Rabi model with a Stark term: lowest level of a sector

A doublet (σz = ±1, σ₊ = σ₋† = |↑⟩⟨↓|) couples to an untruncated oscillator a. In units of a's quantum,
H = a†a + 0.1σz + 0.5σz a†a + 0.2(a + a†)(σ₊ + σ₋).
Enclose the lowest energy E among the states that H connects to |0,↑⟩ (no quanta).

Bounds, which may include a small safety margin, are rounded outwards (lower ones down, upper ones up). Gaps, misses and percentage errors come from the printed numbers.

aσ₋ annihilates |0,↑⟩, and a†σ₋ and a†σ₊ alternately generate |0,↑⟩, |1,↓⟩, |2,↑⟩, |3,↓⟩, |4,↑⟩, …. In this chain d(n) = ⟨n|H|n⟩ and β(n) = ⟨n−1|H|n⟩², counting sites from 0.
|2j,↑⟩: d(2j) = 2j + 0.1 + 0.5(2j) = 3j + 0.1, β(2j) = 0.04(2j).
|2j+1,↓⟩: d(2j+1) = (2j+1) − 0.1 − 0.5(2j+1) = j + 0.4, β(2j+1) = 0.04(2j+1).
Thus d = 0.1, 0.4, 3.1, 1.4, 6.1, 2.4, 9.1, 3.4, … and β = 0, 0.04, 0.08, 0.12, 0.16, 0.2, 0.24, 0.28, ….

For any weight q > 0, a link can lower the energy by at most qψ(n)² + (β/q)ψ(n−1)², by a completed square. So H ≥ diag R, with R(n) = d(n) − q(n) − β(n+1)/q(n+1) and q(0) = 0. The weights q(2j) = 2j and q(2j+1) = 0.32(2j+1) give
R(2j) = 3j + 0.1 − 2j − 0.125 = j − 0.025,
R(2j+1) = j + 0.4 − 0.32(2j+1) − 0.04 = 0.36j + 0.04.
So R = −0.025, 0.04, 0.975, 0.4, 1.975, … and E ≥ R(0) = −0.025.

Now keep sites 0 to 3 exact. For the tail, q(2j) = 1.25(2j) and q(2j+1) = 0.4(2j+1) give
R(2j) = 3j + 0.1 − 1.25(2j) − 0.1 = 0.5j,
R(2j+1) = j + 0.4 − 0.4(2j+1) − 0.032 = 0.2j − 0.032.
Beyond site 3, R(n) ≥ R(5) = 0.368 ≥ x = −0.0057, so there the pivots of H − x, eliminated inwards by p(n) = d(n) − x − β(n+1)/p(n+1), are at least q(n). From q(4) = 5, rounding down:
p(3): 1.4057 − 0.16/5 → 1.3737
p(2): 3.1057 − 0.12/1.3737 → 3.0183
p(1): 0.4057 − 0.08/3.0183 → 0.3791
p(0): 0.1057 − 0.04/0.3791 → 0.0001
All are positive, so E ≥ −0.0057. The state ψ = (100, −53, 5, −1) has Σψ² = 12835 and Σdψ² = 1000 + 1123.6 + 77.5 + 1.4 = 2202.5, and the links subtract 2(5300√0.04 + 265√0.08 + 5√0.12) ≥ 2273.3, so ⟨H⟩ ≤ (2202.5 − 2273.3)/12835 ≤ −0.0055.

The coupling lowers the level by S = d(0) − E ≈ 0.106. Each row is a separate certificate, whose pivots keep more digits than the worked ones.
last site kept | lower (pivots) | upper (chain cut there) | gap/S | time
1 | −0.0068 | 0.0001 | 0.065 | 4 ms
2 | −0.00556 | −0.00537 | 0.0018 | 4 ms
3 | −0.0055334 | −0.0055295 | 3.7e-5 | 4 ms
4 | −0.005532682 | −0.005532628 | 5.1e-7 | 3 ms

The bound −0.025 misses by 18% of S, of which 83% is ⟨R⟩ − R(0) and 17% the dropped squares. Uncertified, ⟨a†a⟩ ≈ 0.222 and ⟨σz⟩ ≈ 0.565.

Second-order perturbation theory about site 0 gives 0.1 − 0.04/0.3 ≈ −0.033, which is too low by 26% of S. Fourth order adds (0.04/0.3²)(0.04/0.3 − 0.08/3) ≈ 0.047, and the sum, 0.014, is too high by 18% of S. Without the even links (rotating-wave approximation) the lowest level is in the pair |0,↑⟩, |1,↓⟩, at 0.25 − √(0.15² + 0.04) ≈ 0, which is too high by 5.2% of S.

With the couplings scaled by λ, new round weights, and the miss and S taken from each row's upper bound:
λ | bound from the least R | E | its miss/S
0.25 | 0.09000 | [0.09184, 0.09185] | 23%
0.5 | 0.068750 | [0.069154, 0.069155] | 1.3%
1.5 | −0.1250 | [−0.1031, −0.1030] | 11%
2 | −0.2280 | [−0.2149, −0.2148] | 4.2%
3 | −0.620 | [−0.475, −0.474] | 25%